Local energies of the spin-(½, 1) XXZ bond-alternating chain with a field along z

Each cell n ∈ ℤ has spins aₙ and bₙ of lengths ½ and 1 (ħ = 1), and

H = Σₙ [aˣₙbˣₙ + aʸₙbʸₙ + 2 aᶻₙbᶻₙ + 0.25 (bˣₙaˣₙ₊₁ + bʸₙaʸₙ₊₁) + 0.5 bᶻₙaᶻₙ₊₁ − 0.25 (aᶻₙ + bᶻₙ)].

Bound the ground-state energy per cell, e, by Barta's inequality with Jastrow functions.

Bounds are rounded outwards (lower ones down, upper ones and ⟨H⟩ up). Gaps come from the printed bounds.

Turning every aₙ by π about z leaves no positive off-diagonal element. The ground state is then nonnegative, so for any ψ > 0, e is an average of the local energy Hψ/ψ per cell over configurations, and at least its minimum. For spins of length s and z component m, put ψ = φ Π √binomial(2s, s + m). A step from m to m ± 1 then contributes s ∓ m in place of a square root. A pattern lists the sites in the order a₁, b₁, a₂, … and repeats. In patterns, +, 0 and − are m = 1, 0 and −1.

For φ = 1 the local energy is 0.875 on ↑+, −0.75 on ↑0, −2.375 on ↑−, −2.625 on ↓+ and −1.75 on ↑−↓+, and a search of all patterns finds nothing lower than −2.625.

For φ = Πₙ u^(bᶻₙ) v^((bᶻₙ)²), lowering aᶻₙ and raising bᶻₙ multiplies φ by u v^(2bᶻₙ + 1); lowering bᶻₙ and raising aᶻₙ₊₁, by u⁻¹ v^(−2bᶻₙ + 1) (with the values before the move).

pattern | local energy | at u = 6/5, v = 7/3
↑+ | 0.875 | 0.8750
↑0 | −0.125 − 0.625uv | −1.8750
↑− | −1.125 − 1.25uv⁻¹ | −1.7679
↓+ | −1.375 − 1.25u⁻¹v⁻¹ | −1.8214
↑0↑− | −0.625 − 0.625uv⁻¹ − 0.3125uv | −1.8214

Each piece of the local energy depends on at most two consecutive spins, so a configuration is a path through overlapping words, and the lowest is a cycle. The table shows a few, including the lowest from a search of them all, the pattern ↑0, so e ≥ −1.875.

For φ = Πₙ u^(bᶻₙ) v^(2 aᶻₙbᶻₙ) w^((bᶻₙ)²) t^(2 bᶻₙaᶻₙ₊₁), lowering aᶻₙ and raising bᶻₙ multiplies φ by u v^(−2bᶻₙ − 1) w^(2bᶻₙ + 1) t^(−2bᶻₙ₋₁ + 2aᶻₙ₊₁); lowering bᶻₙ and raising aᶻₙ₊₁, by u⁻¹ v^(−2aᶻₙ + 2bᶻₙ₊₁) w^(−2bᶻₙ + 1) t^(2bᶻₙ − 1).

pattern | local energy | at u = 9/7, v = 5/11, w = 14/13, t = 13/14
↑+ | 0.875 | 0.8750
↑0 | −0.125 − 0.5uv⁻¹wt − 0.125uvwt⁻¹ | −1.6240
↑− | −1.125 − uvw⁻¹t³ − 0.25uv³w⁻¹t | −1.5855
↓+ | −1.375 − u⁻¹vw⁻¹t³ − 0.25u⁻¹v³w⁻¹t | −1.6536
↑+↓− | 0.75 − 0.125(u⁻¹v⁻³w⁻¹t + uv⁻³w⁻¹t) | −1.6182
↑0↓+ | −0.5 − 0.5u⁻¹vw⁻¹t⁻¹ − 0.0625u⁻¹vwt⁻¹ − 0.25uv⁻¹wt⁻³ | −1.6535
↑0↓0 | −0.3125(u⁻¹v⁻¹wt⁻¹ + uv⁻¹wt⁻¹) | −1.6453

With words of four spins, the search finds no cycle below the pattern ↓+, so e ≥ −1.6536.

A matrix-product state of bond dimension 16 gives e ≤ −1.641683. Each row below optimizes one factor for every product of z components of its type, but for the conserved total, whose factor affects only ⟨H⟩ and is tuned for that. Distances count places in the order above. The factors printed above were simplified, so a row of the same type can do better. A gap is the distance to −1.641683 as a fraction of |e| ≈ 1.641683.

products | factors | e ≥ | gap | some lowest patterns | ⟨H⟩ in ψ | time without ⟨H⟩
one site | 2 | −1.833 | 12% | ↑0, ↑−, ↓+ | −0.535 | 0.01 s
pairs, distance ≤ 1 | 4 | −1.653 | 0.69% | ↑0, ↓+, ↑+↓− | −1.450 | 0.03 s
pairs, distance ≤ 2 | 6 | −1.653 | 0.69% | ↑0, ↓+, ↑+↓− | −1.364 | 0.03 s
pairs, distance ≤ 3 | 8 | −1.6481 | 0.39% | ↑0, ↓+, ↑0↓+ | −1.473 | 0.07 s
pairs, distance ≤ 4 | 10 | −1.6478 | 0.37% | ↑0, ↓+, ↑0↓+↓+↓+ | −1.466 | 0.3 s
degree ≤ 4, distance ≤ 1 | 6 | −1.6467 | 0.31% | ↑0, ↑−, ↓+ | −1.499 | 0.04 s
degree ≤ 4, distance ≤ 2 | 16 | −1.6450 | 0.20% | ↑0, ↑−, ↓+ | −1.567 | 0.3 s

So local energies and that state give −1.6450 ≤ e ≤ −1.641683. The lower bound comes from the optimized factors of the row “degree ≤ 4, distance ≤ 2”, by a separate certificate that is not printed. For comparison, locally translation-invariant density matrices on seven spins give e ≥ −1.641689 (1 s). Altogether, with those density matrices, −1.641689 ≤ e ≤ −1.641683.